Casimir bounds for spins 1 on a polyhedron of 10 triangles and 3 quadrilaterals

All 10 sites have spin s = 1. H = Σ J Sᵢ·Sⱼ over 21 bonds:
J = 1 on the path 1–2–…–10, 1–5, 1–10, 2–4, 2–8, 2–9, 3–5, 4–7, 4–8, 5–7, 6–10, 7–10, 8–10
Bound E₀, the lowest of its 59,049 energies, by splitting H into solvable pieces.

Bounds are rounded outwards (lower ones down, upper ones up). Gaps, the slack and its shares come from the printed numbers.

If H is a sum of pieces, E₀ is at least the sum of their lowest eigenvalues. S(A) sums the spins on the sites A, so S(A)² = Σ s(s+1) + 2Σ Sᵢ·Sⱼ. Two such spins of sizes a and b, coupled to c (written a ⊗ b → c), have S(A)·S(B) = [c(c+1) − a(a+1) − b(b+1)]/2. Images are under the 6 symmetries generated by (3 9)(4 8)(5 10) and (2 5)(6 9)(7 8).

Minimizing each bond, E₀ ≥ −21×1×(1 + 1) = −42. That would need S₂·S(1,3,4,8,9) = −5×2 = −10, below its minimum −6.

A star is a site with some of its neighbours. A linear program shares the couplings among stars:
  0.5 S₂·S(1,3,4,8,9) ≥ −0.5×1×(5 + 1) = −3; likewise S₅·S(1,3,4,6,7) and S₁₀·S(1,6,7,8,9)
  0.5 S₄·S(2,3,5,7,8) ≥ −0.5×1×(5 + 1) = −3; likewise S₇·S(4,5,6,8,10) and S₈·S(2,4,7,9,10)
  0.5 S₁·S(2,5,10) ≥ −0.5×1×(3 + 1) = −2
  0.5 S₃·S(2,4,5) ≥ −0.5×1×(3 + 1) = −2; likewise S₆·S(5,7,10) and S₉·S(2,8,10)
Pairs in several pieces get their full J: 2×0.5 = 1 on 1–2, 2–3, 2–4, 3–4, 4–7 (and pairs equivalent by symmetry). So E₀ ≥ −3×3 − 3×3 − 2 − 3×2 = −26. No weights do better: ⟨Sᵢ·Sⱼ⟩ = −4/3 on 1–2, 1–5, 1–10; −7/6 on 2–3, 2–4, 2–8, 2–9, 3–5, 4–5, 5–6, 5–7, 6–10, 7–10, 8–10, 9–10; −5/3 on 3–4, 6–7, 8–9; −1 on 4–7, 4–8, 7–8 obeys all such inequalities at this energy. But it makes S(2,3,4)² = 6 + 2×(−2×7/6 − 5/3) = −2, below its minimum 0.

Adding triangles:
  0.5 S₂·S(1,3,4,8,9) ≥ −0.5×1×(5 + 1) = −3; likewise S₅·S(1,3,4,6,7) and S₁₀·S(1,6,7,8,9)
  0.5 S₁·S(2,5,10) ≥ −0.5×1×(3 + 1) = −2
  0.25 S(2,3,4)² ≥ 0; likewise S(2,8,9)², S(3,4,5)², S(5,6,7)², S(6,7,10)² and S(8,9,10)²
  0.5 S(4,7,8)² ≥ 0
Pairs in several pieces get their full J: 2×0.5 = 1 on 1–2, 2–3, 2–4, 3–4 (and pairs equivalent by symmetry). Subtract the squares' s(s+1) terms, 6×2 = 12. So E₀ ≥ −3×3 − 2 − 12 = −23. Bicliques such as S(2,5)·S(1,3,4) gain nothing.

S(A)², S(B)² and S(A)·S(B) commute, so mixed pieces are solvable too, bonded or not:
  −0.492 S₁·S(3,4,6,7,8,9) + 0.08 S(3,4,6,7,8,9)² is least at 1 ⊗ 3 → 4: −0.492×3 + 0.08×12 = −0.516
  S₂·S(1,3,4,8,9) + 0.152 S(1,3,4,8,9)² is least at 1 ⊗ 3 → 2: (−4) + 0.152×12 = −2.176 [3 images]
  −0.232 S₁·S(4,7,8) + 0.123 S(4,7,8)² is least at 1 ⊗ 0 → 1: −0.232×0 + 0.123×0 = 0
  −0.116 S₃·S(1,7,8) + 0.029 S(1,7,8)² is least at 1 ⊗ 2 → 3: −0.116×2 + 0.029×6 = −0.058 [3 images]
  −0.232 S₃·S(6,7,8) + 0.058 S(6,7,8)² is least at 1 ⊗ 2 → 3: −0.232×2 + 0.058×6 = −0.116 [6 images]
Pairs in several pieces get their full J: 2×0.304 − 0.116 − 0.492 = 0 on 1–3; 2×0.304 + 2×0.058 − 0.232 − 0.492 = 0 on 1–4; 2×0.304 + 0.16 + 2×0.116 = 1 on 3–4; 0.304 + 0.16 − 2×0.232 = 0 on 3–6; 0.304 + 0.16 + 0.116 − 0.116 − 2×0.232 = 0 on 3–7; 0.304 + 0.246 + 0.16 + 2×0.116 + 0.058 = 1 on 4–7 (and pairs equivalent by symmetry). Subtract the squares' s(s+1) terms, 4.434×2 = 8.868. So E₀ ≥ −0.516 − 3×2.176 − 3×0.058 − 6×0.116 − 8.868 = −16.782.

Any state's mean energy bounds E₀ from above. A collinear state with 2, 4, 5, 10 down frustrates 2–4, 4–5, 6–7, 7–8, 8–9 and gives −16×1 + 5×1 = −11. In a coupled state Sᵢ acts as gᵢS(A) (projection theorem), with g = 1 at first. Joining A to B adds the energy K times the product S(A)·S(B), where K = Σ J gᵢgⱼ over the bonds between them:
  Align S(1,6) to 2: g = 1/2.
  Align S(2,10) to 2: g = 1/2.
  S₇ with S₈, 1 ⊗ 1 → 1: product (2 − 2 − 2)/2 = −1, K = 1, energy −1; g scales by 1/2 and 1/2.
  S₃ with S(7,8), 1 ⊗ 1 → 2: product (6 − 2 − 2)/2 = 1, K = 0, energy 0; g scales by 1/2 and 1/2.
  S(3,7,8) with S₄, 2 ⊗ 1 → 1: product (2 − 6 − 2)/2 = −3, K = 1×(1/2) + 2×1×(1/4) = 1, energy −3; g scales by (6 − 3)/2 = 3/2 and −1/2.
  S(1,6) with S(3,4,7,8), 2 ⊗ 1 → 3: product (12 − 6 − 2)/2 = 2, K = 1×(3/8)×(1/2) = 0.1875, energy 0.375; g scales by (6 + 2)/12 = 2/3 and 1/3.
  S(1,3,4,6,7,8) with S₅, 3 ⊗ 1 → 2: product (6 − 12 − 2)/2 = −4, K = 2×1×(1/3) + 1×(1/4) + 1×(−1/6) + 1×(1/8) = 0.875, energy −3.5; g scales by (12 − 4)/6 = 4/3 and −1/3.
  S(1,3…8) with S₉, 2 ⊗ 1 → 3: product (12 − 6 − 2)/2 = 2, K = 1×(1/6) = 1/6, energy 1/3; g scales by (6 + 2)/12 = 2/3 and 1/3.
  S(1,3…9) with S(2,10), 3 ⊗ 2 → 1: product (2 − 12 − 6)/2 = −8, K = 3×1×(8/27)×(1/2) + 1×(2/9)×(1/2) + 1×(−4/27)×(1/2) + 3×1×(1/9)×(1/2) + 2×1×(1/3)×(1/2) = 53/54, energy −212/27.
So E₀ ≤ −1 − 3 + 0.375 − 3.5 + 1/3 − 212/27 = −3163/216, with S = 1.

method | certified E₀ | relative gap to −15.764
21 bonds | ≥ −42.000 | 166%
+ 172 stars | ≥ −26.000 | 65%
+ 10 triangles | ≥ −23.000 | 46%
+ 21 bicliques | ≥ −23.000 | 46%
14 pieces as above | ≥ −16.782 | 6.5%
best mixed pieces found (0.2 s) | ≥ −16.777 | 6.4%
SDP, ⟨O†O⟩ ≥ 0 for O linear in the spins (12 moments, <0.1 s) | ≥ −23.701 | 50%
SDP, O quadratic (216 moments, 0.2 s) | ≥ −16.398 | 4.0%
collinear | ≤ −11.000 | 30%
coupled | ≤ −14.643 | 7.1%
matrix-product state (51 multiplets kept, S = 1, 1 s) | ≤ −15.764 | 0

Uncertified ⟨Sᵢ·Sⱼ⟩, averaged over images, in the matrix-product state (coupled state in brackets): −1.252 (−1.235) on 1–2, −1.141 (−1.179) on 2–3, −0.200 (−0.096) on 2–4, −0.467 (−0.264) on 3–4, −0.853 (−0.833) on 4–7. The last split's slack, −15.764 + 16.782 = 1.018, divides among its pieces by how far their means in that state (from unrounded correlations) exceed their minima:
piece | mean | minimum | share with images
S₂·S(1,3,4,8,9) + 0.152 S(1,3,4,8,9)² | −1.999 | −2.176 | 52%
−0.232 S₃·S(6,7,8) + 0.058 S(6,7,8)² | −0.0565 | −0.116 | 35%
−0.116 S₃·S(1,7,8) + 0.029 S(1,7,8)² | −0.036 | −0.058 | 6%
−0.232 S₁·S(4,7,8) + 0.123 S(4,7,8)² | 0.039 | 0 | 4%
−0.492 S₁·S(3,4,6,7,8,9) + 0.08 S(3,4,6,7,8,9)² | −0.492 | −0.516 | 2%
Rounding makes the shares total 99%.